Certified bond orders and spin densities of a C₅H₅ anion with one triangle in the Hubbard model

The neutral parent is C₅H₅, with the SMILES [CH2]C=C1C=C1. Its five carbons, numbered in that order, have one π orbital each, and the five bonds are 1–2–3–4–5 and 3–5. The Hamiltonian is H = −t Σ hᵢⱼ + U Σ nᵢ↑nᵢ↓, where hᵢⱼ = Σσ (c†ᵢσ cⱼσ + h.c.) hops along a bond. Here t = 1 and U = 2, so energies are in units of t.

Consider the lowest state of this finite lattice model with six π electrons and total spin S = Sᶻ = 1, or the equal mixture if there are several. We bound its expectation values of 12 local operators X, such as h₁₂, Sᶻ₄, n₃↑n₃↓ and S₁·S₂. A bond's order is ⟨hᵢⱼ⟩/2.

Bounds are rounded outwards (lower ones down, upper ones up). Ratios and percentages come from the printed numbers.

The Hückel levels are −2.214, −1, 0.539, 1 and 1.675, so six free electrons close a shell below a gap of 0.461. Atom by atom, the frontier orbitals are (0.67, −0.36, −0.48, 0.31, 0.31) at 0.539 and (0, 0, 0, 0.71, −0.71) at 1. A numerical eigenvector of spin 1 over 50 determinants shows that the lowest triplet has ⟨H⟩ ≤ −1.9582, against −1.8082 for the best determinant found, a correlation energy of 0.1500. So that triplet's ⟨X⟩ lies between the least and greatest values over all moments that obey its ceiling on ⟨H⟩, make ⟨A†B⟩ a positive semidefinite matrix, and have ⟨A†Z⟩ = 0 for Z = Σnᵢ − 6 and the total Sᶻ − 1 and S⁺. They are also invariant under the symmetry (4↔5). A and B run over 1, cᵢσ, nᵢ, nᵢ↑nᵢ↓, cᵢ↑cᵢ↓ and the spins Sᵢ and the families below, together with adjoints, spin-rotated images and i ↔ j.

level | added | moments | ⟨H⟩ ≥ | room under the ceiling | room/correlation energy | seconds for all X
1 | nᵢ↓cᵢ↑ on the 5 atoms | 140 | −2.0784 | 0.1202 | 80% | 1.3
2 | Sᶻᵢcⱼ↑ + S⁻ᵢcⱼ↓ on the 5 bonds | 252 | −1.9862 | 0.0280 | 19% | 3.3
3 | Sᶻᵢcₖ↑ + S⁻ᵢcₖ↓ on the 3 pairs i, k two bonds apart; nᵢcⱼ↑ on the 5 bonds | 504 | −1.9602 | 0.0020 | 1.3% | 11
4 | stationarity conditions, ⟨[H, A†B]⟩ = 0, true of any eigenstate, for A and B of the form cᵢ↑ or nᵢ↓cᵢ↑ | 535 | −1.9600 | 0.0018 | 1.2% | 11

Each end of each interval on ⟨X⟩ has its own verified certificate.

X | free electrons | level 1 | level 2 | level 3 | level 4 | symmetry-averaged trial state
h₁₂ | 1.326 | [0.81, 1.62] | [1.06, 1.48] | [1.2294, 1.3416] | [1.2739, 1.3016] | 1.2901
h₂₃ | 1.172 | [0.69, 1.43] | [0.97, 1.32] | [1.1064, 1.2008] | [1.1403, 1.1658] | 1.1529
h₃₄ | 0.906 | [0.59, 1.07] | [0.73, 0.96] | [0.8197, 0.8779] | [0.8424, 0.8565] | 0.8489
h₄₅ | 0.580 | [0.27, 0.99] | [0.42, 0.68] | [0.5031, 0.5663] | [0.5281, 0.5424] | 0.5351
h₁₂ − h₄₅ | 0.746 | [0.05, 1.15] | [0.47, 0.95] | [0.6889, 0.8114] | [0.7386, 0.7669] | 0.7550
Sᶻ₁ | 0.225 | [0.04, 0.41] | [0.155, 0.337] | [0.2341, 0.2803] | [0.2483, 0.2666] | 0.2573
Sᶻ₂ | 0.066 | [−0.16, 0.22] | [−0.077, 0.088] | [−0.0277, 0.0079] | [−0.0142, −0.0068] | −0.0114
Sᶻ₄ | 0.298 | [0.198, 0.378] | [0.280, 0.351] | [0.3142, 0.3295] | [0.3194, 0.3239] | 0.3223
n₂↑n₂↓ | 0.335 | [0.13, 0.50] | [0.203, 0.380] | [0.2658, 0.3134] | [0.2822, 0.2987] | 0.2899
n₃↑n₃↓ | 0.215 | [0.08, 0.40] | [0.172, 0.321] | [0.2258, 0.2661] | [0.2400, 0.2549] | 0.2466
S₁·S₂ | −0.143 | [−0.48, 0.44] | [−0.339, −0.141] | [−0.2697, −0.2163] | [−0.2566, −0.2282] | −0.2442
S₄·S₅ | 0.078 | [−0.30, 0.39] | [0.032, 0.125] | [0.0932, 0.1078] | [0.0974, 0.1028] | 0.1012

Level 1 proves that bond 1–2 has a higher order than 4–5. Level 3 proves that the interaction raises ⟨n₃↑n₃↓⟩ and that the interaction lowers ⟨S₁·S₂⟩. Level 4 proves that the spin density on atom 2 is negative. Subtracting level 4's intervals of h₁₂ and h₄₅ would give [0.7315, 0.7735], 1.48 times as wide as bounding the difference itself. Stationarity narrows the intervals by 47% for S₁·S₂ up to 79% for Sᶻ₂.

A worse trial state raises the ceiling. At level 3 the interval for h₄₅ then grows like this:

ceiling raised by | room | interval | width/√room
0 | 0.0020 | [0.5031, 0.5663] | 1.4
0.002 | 0.0040 | [0.4897, 0.5793] | 1.4
0.006 | 0.0080 | [0.4706, 0.5975] | 1.4
0.03 | 0.0320 | [0.4049, 0.6589] | 1.4

From the first row to the third, the width goes as the room to the power 0.50, near the ½ expected if the least energy at fixed ⟨X⟩ is quadratic in ⟨X⟩.